Two qubits with XX coupling, and one mode with anisotropic coupling

With Pauli matrices X, Y, Z and an untruncated oscillator a, in units of a's quantum,
H = 0.5(Z₁ + Z₂) + 0.25X₁X₂ + a†a + [(0.5(X₁ + X₂) + 0.25i(Y₁ + Y₂))a† + h.c.].
Bound the ground energy E from below, by sums of squares and by constraints on the ground state's moments.

Bounds are rounded outwards (lower ones down, upper ones up). Gaps and percentages come from the printed numbers, unless stated otherwise.

H is real and commutes with Z₁Z₂(−1)^(a†a) and the relabelling (2 → 1, 1 → 2). A Ritz state with up to 10 quanta gives E ≤ −1.53298976, which is S ≈ 0.502 below the uncoupled level at −1.031. Dropping the square A†A with A = 0.5(X₁ + X₂) + 0.25i(Y₁ + Y₂) + a leaves −0.625 + 0.75(Z₁ + Z₂) − 0.25X₁X₂ − 0.125Y₁Y₂, so E ≥ −2.1302, a gap of 1.2 S.

Any other squares A†A may be dropped too, if what remains acts on the qubits alone. Letting A combine a, a† and qubit operators of the same symmetry gives −1.5771, closing 93% of that gap. Further terms in A, the best pair first, with the runners-up in brackets:
X₁X₂a and X₁X₂a†: −1.5593, 96% closed (in their place, the pair with Z₁Z₂a would reach about −1.5622 and that with Y₁Y₂a −1.5683).

Pruned and rounded, such a certificate is H = R + Σ Qᵢⱼvᵢ†vⱼ, with Q positive semidefinite and given by its lower triangle:
v = (X₁ + X₂, i(Y₁ + Y₂), i(Y₁Z₂ + Z₁Y₂), a, a†, X₁X₂a, X₁X₂a†),
Q = [0.295; −0.201, 0.22; −0.055, 0.049, 0.013; 0.149, 0.008, −0.012, 0.361; 0.215, −0.242, −0.054, 0.005, 0.273; 0.202, −0.062, −0.027, 0.073, 0.035, 0.342; −0.066, 0.062, 0.015, −0.035, −0.073, −0.005, 0.024].
Expanding reproduces H's terms with oscillators, here up to adjoints and relabelling:
X₁a: 0.149 + 0.215 + 0.202 − 0.066 = 0.5
iY₁a: −0.008 − 0.242 = −0.25
a†a: 0.361 + 0.273 + 0.342 + 0.024 = 1
X₁Z₂a: 0.062 − 0.062 = 0
iY₁Z₂a: 0.012 − 0.054 + 0.027 + 0.015 = 0
a²: 0.005 − 0.005 = 0
X₁X₂a²: −0.035 + 0.035 = 0
X₁X₂a†a: 2·0.073 − 2·0.073 = 0
What remains is R = −1.353 − 0.22(X₁X₂ + Y₁Y₂ + Z₁Z₂), whose lowest eigenvalue gives E ≥ −1.573. This short version closes 93% of the first gap.

Allowing every A that is linear in the oscillator is the same as minimizing ⟨H⟩ over moments of degree 2 with all ⟨A†A⟩ ≥ 0, and gives −1.53365. An eigenstate also has ⟨[H, O]⟩ = 0, which that optimum violates. Of the most violated cases, these four gain most, with shares from unrounded bounds:
[H, X₁a] = −0.5 + 0.25Z₁ − 0.5X₁X₂ − 0.25iX₁Y₂ − X₁a + iY₁a − 0.5(Z₁a² − Z₁a†a) has the mean 0.0054. Imposed alone, it closes 3.7% of what is left.
[H, iY₁a] = 0.25 − 0.5Z₁ − 0.5iY₁X₂ + 0.25Y₁Y₂ + X₁a − iY₁a − 0.5Z₁X₂a − Z₁a² − Z₁a†a has the mean 0.0035. Imposed alone, it closes under 1% of what is left.
[H, X₁Z₂a] = −0.5Z₂ − 0.25(X₁X₂ − Z₁Z₂) − 0.5iX₁Y₂ − 0.5iY₂a − X₁Z₂a + iY₁Z₂a + 0.5(X₁X₂a² − X₁X₂a†a − Z₁Z₂a² + Z₁Z₂a†a) − i(X₁Y₂a² + X₁Y₂a†a) has the mean 0.0035. Imposed alone, it closes under 1% of what is left.
[H, iY₁Z₂a] = 0.25Z₂ − 0.25iY₁X₂ + 0.5(Y₁Y₂ − Z₁Z₂) + X₁Z₂a − iY₁Z₂a + 0.5i(Y₁X₂a² − Y₁X₂a†a) + Y₁Y₂a² + Y₁Y₂a†a − Z₁Z₂a² − Z₁Z₂a†a has the mean 0.0054. Imposed alone, it closes under 1% of what is left.
A ground state has ⟨O†[H, O]⟩ ≥ 0 as well, since O cannot lower its energy. One case limits the fourth moment:
O = a²: ⟨X₁a†²a + X₂a†²a + 0.5i(Y₁a†²a + Y₂a†²a) + 2a†²a²⟩ ≤ 0.

In the table O runs over the products whose commutator fits the degree, and ⟨Oᵢ†[H, Oⱼ]⟩ is a positive matrix.
constraints | moments | lower bound | gap/S | time
degree 2: squares | 19 | −1.53365 | 0.0013 | 10 ms
and [H, O] | 19 | −1.53338 | 7.8e-4 | 20 ms
and O†[H, O] | 19 | −1.53338 | 7.8e-4 | 40 ms
degree 4: squares alone | 44 | −1.53365 | 0.0013 | 30 ms
and O†[H, O] for O = a² | 44 | −1.533071 | 1.6e-4 | 30 ms
and [H, O] | 44 | −1.533026 | 7.2e-5 | 30 ms
and O†[H, O] | 44 | −1.53298992* | 3.2e-7 | 90 ms
*Proved, but the solver was too inaccurate to tell whether these constraints give more.
Squares of degree 4 alone gain nothing, as their quartic terms cannot cancel. The solver's residuals are bounded with the ground state's ‖aᵏψ‖ ≤ 1.5ᵏ, which follows from taking those powers for O. Maximizing ⟨H⟩ under the last row's constraints gives E ≤ −1.5329895 with no trial state.

With ⟨H⟩ held below the Ritz bound, the sixth row encloses these moments of the equal mixture of ground states:
moment | first row's optimum (uncertified) | proved
⟨Z₁⟩ | −0.757 | [−0.7587, −0.7586]
⟨X₁X₂⟩ | 0.191 | [0.1897, 0.1901]
⟨X₁a⟩ | −0.420 | [−0.4167, −0.4163]
⟨iY₁a⟩ | 0.281 | [0.2816, 0.2818]
⟨a²⟩ | 0.279 | [0.2755, 0.2758]
⟨a†a⟩ | 0.297 | [0.2927, 0.2931]